Weighted clusters for the spin-1 bilinear-biquadratic model on the three-dimensional Lieb lattice, b = 0.2

Spins 1 sit on the infinite three-dimensional Lieb lattice (a simple cubic lattice with an extra site on every bond). Its 3D cell has four sites (A, B1 to B3), and B1(0,1,0) is B1 shifted by (0,1,0) cells. Each cell's six bonds are equivalent, with J = 1: A–B1, A–B1(0,1,0), A–B2, A–B2(0,0,1), A–B3, A–B3(−1,0,0).
H = Σ J [Sᵢ·Sⱼ + b (Sᵢ·Sⱼ)²] counts each bond once, with b = 0.2 and ħ = 1. Bound the ground-state energy per site, e.

Bounds are rounded outwards (lower ones down, upper ones up), and a tiny safety margin can shift even round values. Gaps and percentages come from the printed numbers.

Let c be the mean of ⟨S·S⟩ over the bonds and q that of ⟨(S·S)²⟩ over the bonds. Then e = 1.5 c + 0.3 q. One bond has S·S = −2, −1, 1 at total spin 0, 1, 2, with levels −1.2, −0.8, 1.2. Term by term, e ≥ −(3/2) × 1.2 = −1.8000.

Any state bounds e from above. These repeat a unit along the given cell vectors, perhaps with commuting or disjoint gates on top, so that interval arithmetic can evaluate them on the infinite lattice.
optimized unit | repeated by | e ≤
four unentangled spins | (1,0,0) (0,1,0) (0,0,1) | −0.9 + 10⁻⁶
two 10-site clusters | (1,0,0) (0,2,−1) (0,1,2) | −1.0026
two 10-site clusters joined by five 3-site gates | (1,0,1) (1,−1,−1) (0,2,−1) | −1.0584

For Anderson's cluster bound, spread one cell's total couplings, 6 for c and 1.2 for q, over the matching terms in a cluster, to make an operator W. Averaged over its symmetry copies, ⟨W⟩ = 4e in the ground state, so e ≥ λ/4 for its lowest eigenvalue λ. The weights can be tuned, and other terms added with weights that cancel over equivalent places, since neither changes that average. These are six of 20 clusters tried with tuned weights, each the best trade-off of bound and simplicity in its size range, except V, picked as a weaker contrast:
I, B1 with its two neighbours: B1, A, A(0,−1,0)
II, A with four of its six neighbours: A, B2, B3, B2(0,0,1), B3(−1,0,0)
III, A with its six neighbours: A, B1, B2, B3, B1(0,1,0), B2(0,0,1), B3(−1,0,0)
IV, A with its six neighbours and one further site: A, B1, B1(0,1,0), A(0,−1,0), B2, B3, B2(0,0,1), B3(−1,0,0)
V, an octagon: A, B1, A(0,−1,0), B2(0,−1,0), A(0,−1,−1), B1(0,0,−1), A(0,0,−1), B2
VI, A with its six neighbours and two further sites: A, B1, B1(0,1,0), A(0,−1,0), A(0,1,0), B2, B3, B2(0,0,1), B3(−1,0,0)

The table has certified lower bounds on e, with the number of free weights in brackets. The gap is from a row's best bound to the best trial state's energy, relative to 1.4584, that state's depth below the infinite-temperature energy 0.4.
cluster | sites | bonds | equal weights | tuned weights | added pair terms | added four-site terms | gap | seconds
I | 3 | 2 | −1.4767 | none free | none free | not run | 29% | <0.1
II | 5 | 4 | −1.2001 | none free | none free | none free | 9.7% | <0.1
III | 7 | 6 | −1.1021 | none free | none free | none free | 3.0% | 0.1
IV | 8 | 7 | −1.1502 | −1.1019 (6) | −1.1014 (12) | −1.1013 (28) | 2.9% | 1
V | 8 | 8 | −1.4232 | none free | none free | none free | 25% | 0.1
VI | 9 | 8 | −1.1874 | −1.1017 (4) | −1.1013 (8) | not run | 2.9% | 2
On IV, tuned weights close 53% of the gap from −1.1502, added pair terms 0.54% and added four-site terms 0.11%. The 7 sites of III beat the 8 of V by 0.3211.

Number the sites of III from 1 to 7. Equal weights put 1 for c on 1–2, 1–3, 1–4, 1–5, 1–6, 1–7; 0.2 for q on 1–2, 1–3, 1–4, 1–5, 1–6, 1–7. For total Sᶻ = 3, 4, 5, 6, 7, W's lowest levels are −4.4082, −4.4082, −4.4082, 0.2000, 7.2000, and no other sector goes below the least of them. Interval Cholesky factorization proves W ≥ −4.4082, so e ≥ −1.1021.

The best lower bound is the table's entry for IV with added four-site terms, whose certificate isn't printed. So −1.1013 ≤ e ≤ −1.0584, which is 0.1584 to 0.2013 below the unentangled state's −0.9. Diagonalizing 12 sites with periods (1,1,−1) (1,0,1) (0,1,1) gives an uncertified −1.0894.
uncertified mean | optimum of cluster IV | best trial state | difference × coefficient in e
c | −1.1622 | −1.1264 | 0.0537
q | 2.1402 | 2.1042 | −0.0108
The last column adds up to 0.0429, which is cluster IV's gap.

Retuning cluster IV, without added terms, at other values of b gives these bounds, beside its uncertified means:
b | e ≥ | c | q
−0.4 | −3.0778 | −1.16 | 2.24
−0.2 | −2.4098 | −1.16 | 2.21
0 | −1.7501 | −1.17 | 2.18
0.4 | −0.4701 | −1.14 | 2.07
0.6 | 0.1375 | −1.09 | 1.97
1 | 0.9999 | −0.45 | 1.12
Used as a trial state at another b, the original ground state has energy e + (1.5 q)(b − 0.2), which can't be below that row's bound. Since e ≤ −1.0584, b = 0.6 gives q ≥ (0.1375 + 1.0584)/0.6 ≥ 1.993 and b = −0.4 gives q ≤ (−3.0778 + 1.0584)/(−0.9) ≤ 2.244.